Bazley's bounds for two fermions on a ring, with Lorentzian repulsion

Two spin-polarized fermions on a ring have H = ½(p₁² + p₂²) + V, with V = 20/(1 + r²) along the chord r, for unit radius. E is the lowest level with total angular momentum 1.

Bounds are rounded outwards (lower ones down, upper ones up). Gaps come from the printed numbers.

Write the state as f(r) times the free state with momenta 0 and 1. On f, H = 1/2 + K + V, and means ⟨…⟩ have the weight r²/(4 − r²)^(1/2) on [0, 2]. Here Krᵏ = ¼k(k + 2) rᵏ − k(k + 1) rᵏ⁻², so Kr² = −6 + 2r² and Kr⁴ = −20r² + 6r⁴. ⟨Krᵏ⟩ = 0 gives ⟨r²⟩ = 3, ⟨r⁴⟩ = 10, ⟨r⁶⟩ = 35, ⟨r⁸⟩ = 126 and ⟨r¹⁰⟩ = 462.

K has eigenfunctions f₀ = 1, f₁ = 1 − (1/3)r² and f₂ = 1 − r² + (1/5)r⁴, at 0, 2 and 6, and ⟨f₁²⟩ = ⟨1 − (2/3)r² + (1/9)r⁴⟩ = 1 − 2 + 10/9 = 1/9 and ⟨f₂²⟩ = ⟨1 − 2r² + (7/5)r⁴ − (2/5)r⁶ + (1/25)r⁸⟩ = 1 − 6 + 14 − 14 + 126/25 = 1/25. If P projects on the first n, Schwarz's inequality gives Bazley's V ≥ P(PV⁻¹P)⁻¹P. K plus this smaller operator is an n × n matrix with all other levels untouched, so its levels are lower bounds. V⁻¹ = (1 + r²)/20 needs
⟨f₀|1 + r²|f₀⟩ = ⟨1 + r²⟩ = 1 + 3 = 4
⟨f₀|1 + r²|f₁⟩ = ⟨1 + (2/3)r² − (1/3)r⁴⟩ = 1 + 2 − 10/3 = −1/3
⟨f₁|1 + r²|f₁⟩ = ⟨1 + (1/3)r² − (5/9)r⁴ + (1/9)r⁶⟩ = 1 + 1 − 50/9 + 35/9 = 1/3
⟨f₀|1 + r²|f₂⟩ = ⟨1 − (4/5)r⁴ + (1/5)r⁶⟩ = 1 − 8 + 7 = 0
⟨f₁|1 + r²|f₂⟩ = ⟨1 − (1/3)r² − (4/5)r⁴ + (7/15)r⁶ − (1/15)r⁸⟩ = 1 − 1 − 8 + 49/3 − 42/5 = −1/15
⟨f₂|1 + r²|f₂⟩ = ⟨1 − r² − (3/5)r⁴ + r⁶ − (9/25)r⁸ + (1/25)r¹⁰⟩ = 3/25.
Normalized, V⁻¹ ≈ [[0.2000, −0.05000, 0], [−0.05000, 0.1500, −0.05000], [0, −0.05000, 0.1500]], which is inverted before rounding.
n = 1 gives the level 20/4 ≈ 5.000, but f₁ stays at 2, so only E − 1/2 ≥ 2.
For n = 2, inverting and adding K gives [[5.4545, 1.8182], [1.8182, 9.2727]], with lowest eigenvalue 7.3636 − √(1.9091² + 1.8182²) ≈ 4.727 < 6, so E − 1/2 ≥ 4.727.
For n = 3, inverting and adding K gives [[5.517, 2.069, 0.690], [2.069, 10.276, 2.759], [0.690, 2.759, 13.586]], with lowest eigenvalue 4.730 < 12, so E − 1/2 ≥ 4.729.

Rayleigh–Ritz in the same functions gives upper bounds. Here are the bounds on E − 1/2, with gaps relative to V's shift of this level, about 4.73.
n | lower | upper | gap
1 | 2.000 | 5.528 | 75%
2 | 4.727 | 4.746 | 0.40%
4 | 4.7300108 | 4.7300127 | 4.0×10⁻⁵%
8 | 4.73001201697 | 4.73001201706 | 1.9×10⁻⁹%
Altogether 5.23001201697 ≤ E ≤ 5.23001201706.